Low levels of a power plus a logarithm, bounded by tangent power laws

In the continuum in three dimensions, H = −∇² + V(r) (ħ = 1, mass ½), with V(r) = r + 15 ln r. A level (n,ℓ) has n radial nodes and angular momentum ℓ. Bound (0,0), (0,1), (1,0), (0,2), (1,1), (0,3), (1,2), (2,1) and (3,0), with errors relative to each level's kinetic energy.

Bounds are rounded outwards (lower ones down, upper ones up). Errors and gaps come from the printed numbers.

Here V′ = 15/r + 1 is positive, and V″ = −15/r². If V is a convex function of h(r), each tangent c + a h lies below V and bounds every level from below, by min–max. Concavity gives upper bounds. Any contact radius t is valid. The tables round the best t, and give the tangent's a and c, the level in the potential a h, and the bound that results. Errors are measured from the middle of the node count's intervals, in the last table.

For h = −1/r, rV″ + 2V′ = 15/r + 2 is positive, so V is convex in h. Then a = 15t + t² and c = 15 + 2t + 15 ln(t). The Coulomb levels give E ≥ c − 0.25a²/N², with N = n + ℓ + 1. This is best where t³V′ = 15t² + t³ equals 2N².
level | N | t | a | c | level of a h | lower | error
(0,0) | 1 | 0.36 | 5.5296 | 0.395 | −7.644 | −7.25 | 40%
(0,1) | 2 | 0.71 | 11.154 | 11.283 | −7.776 | 3.50 | 21%
(1,0) | 2 | 0.71 | 11.154 | 11.283 | −7.776 | 3.50 | 62%
(0,2) | 3 | 1.06 | 17.024 | 17.994 | −8.050 | 9.94 | 14%
(1,1) | 3 | 1.06 | 17.024 | 17.994 | −8.050 | 9.94 | 43%
(0,3) | 4 | 1.4 | 22.96 | 22.847 | −8.237 | 14.61 | 11%
(1,2) | 4 | 1.4 | 22.96 | 22.847 | −8.237 | 14.61 | 32%
(2,1) | 4 | 1.4 | 22.96 | 22.847 | −8.237 | 14.61 | 53%
(3,0) | 4 | 1.4 | 22.96 | 22.847 | −8.237 | 14.61 | 74%

For h = r², rV″ − V′ = −30/r − 1 is negative, so V is concave in h. Then a = 7.5/t² + 0.5/t and c = −7.5 + 0.5t + 15 ln(t). The oscillator gives E ≤ c + M√a, with M = 4n + 2ℓ + 3. This is best where t³V′ = 15t² + t³ equals 0.5M².
level | M | t | a | c | level of a h | upper | error
(0,0) | 3 | 0.54 | 26.646 | −16.473 | 15.486 | −0.98 | 41%
(0,1) | 5 | 0.89 | 10.030 | −8.803 | 15.835 | 7.04 | 24%
(1,0) | 7 | 1.23 | 5.3639 | −3.780 | 16.212 | 12.44 | 48%
(0,2) | 7 | 1.23 | 5.3639 | −3.780 | 16.212 | 12.44 | 17%
(1,1) | 9 | 1.56 | 3.4024 | −0.050 | 16.601 | 16.56 | 38%
(0,3) | 9 | 1.56 | 3.4024 | −0.050 | 16.601 | 16.56 | 13%
(1,2) | 11 | 1.89 | 2.36416 | 2.994 | 16.913 | 19.91 | 31%
(2,1) | 13 | 2.2 | 1.7769 | 5.427 | 17.329 | 22.76 | 42%
(3,0) | 15 | 2.5 | 1.4000 | 7.494 | 17.748 | 25.25 | 49%

For h = ln r, rV″ + V′ = 1 is positive, so V is convex in h. Then a = 15 + t and c = t − t ln(t). By scaling, E ≥ c + a[ε − ½ ln a], where ε is a node-count bound for −∇² + ln r.
level | ε | t | a | c | level of a h | lower | error
(0,0) | 1.0443 | 0.44 | 15.440 | 0.8012 | −5.0054 | −4.205 | 0.81%
(0,1) | 1.6411 | 0.79 | 15.790 | 0.9762 | 4.1277 | 5.103 | 0.80%
(1,0) | 1.8474 | 0.96 | 15.96 | 0.999 | 7.379 | 8.37 | 2.0%
(0,2) | 2.0133 | 1.13 | 16.1300 | 0.9919 | 10.0483 | 11.040 | 0.76%
(1,1) | 2.1509 | 1.29 | 16.290 | 0.962 | 12.309 | 13.27 | 2.0%
(0,3) | 2.2841 | 1.47 | 16.4700 | 0.9037 | 14.5484 | 15.452 | 0.74%
(1,2) | 2.3874 | 1.62 | 16.620 | 0.838 | 16.322 | 17.16 | 2.0%
(2,1) | 2.4909 | 1.79 | 16.790 | 0.7478 | 18.1417 | 18.88 | 3.1%
(3,0) | 2.5957 | 1.97 | 16.970 | 0.634 | 20.024 | 20.65 | 3.9%

For h = r, V″ = −15/r² is negative, so V is concave in h. Then a = 15/t + 1 and c = 15 ln(t) − 15. By scaling, E ≤ c + ε a^(2/3), where ε is a node-count bound for −∇² + r.
level | ε | t | a | c | level of a h | upper | error
(0,0) | 2.3382 | 0.49 | 31.612 | −25.700 | 23.377 | −2.32 | 24%
(0,1) | 3.3613 | 0.84 | 18.8571 | −17.615 | 23.814 | 6.20 | 13%
(1,0) | 4.088 | 1.12 | 14.392857 | −13.300 | 24.188 | 10.89 | 29%
(0,2) | 4.2482 | 1.18 | 13.712 | −12.517 | 24.337 | 11.82 | 8.9%
(1,1) | 4.8845 | 1.45 | 11.3448 | −9.427 | 24.661 | 15.24 | 22%
(0,3) | 5.051 | 1.52 | 10.8684 | −8.719 | 24.783 | 16.07 | 6.7%
(1,2) | 5.6298 | 1.78 | 9.4270 | −6.351 | 25.123 | 18.78 | 17%
(2,1) | 6.2077 | 2 | 8.5000 | −4.603 | 25.855 | 21.26 | 25%
(3,0) | 6.7868 | 2.3 | 7.5217 | −2.506 | 26.054 | 23.55 | 30%

A validated node count gives the true levels. They are shown with the gap between the best bounds above, the uncertified kinetic energy and mean radius, and the local power 1 + rV″/V′ there:
level | E between | envelope gap | ⟨T⟩ | ⟨r⟩ | power
(0,0) | −4.1421 and −4.1420 | 24% | 7.75 | 0.499 | 0.03
(0,1) | 5.1661 and 5.1662 | 14% | 7.92 | 0.848 | 0.05
(1,0) | 8.531 and 8.532 | 31% | 8.06 | 1.11 | 0.07
(0,2) | 11.1014 and 11.1015 | 9.6% | 8.09 | 1.19 | 0.07
(1,1) | 13.434 and 13.435 | 24% | 8.22 | 1.45 | 0.09
(0,3) | 15.5132 and 15.5133 | 7.5% | 8.26 | 1.52 | 0.09
(1,2) | 17.327 and 17.328 | 19% | 8.39 | 1.78 | 0.11
(2,1) | 19.145 and 19.146 | 28% | 8.52 | 2.03 | 0.12
(3,0) | 20.984 and 20.985 | 34% | 8.64 | 2.28 | 0.13

Of the eight steps between these levels in order of energy, the envelopes prove (0,0) < (0,1), (0,1) < (1,0), (1,0) < (0,2), (0,2) < (1,1), (1,1) < (0,3), (0,3) < (1,2) and (1,2) < (2,1). Convexity in −1/r itself (Baumgartner–Grosse–Martin) puts (1,0) above (0,1), (1,1) above (0,2), (1,2) above (0,3), (2,1) above (1,2) and (3,0) above (2,1), in fact by 3.4, 2.3, 1.8, 1.8 and 1.8. Concavity in r² puts (1,0) below (0,2) and (1,1) below (0,3), in fact by 2.6 and 2.1.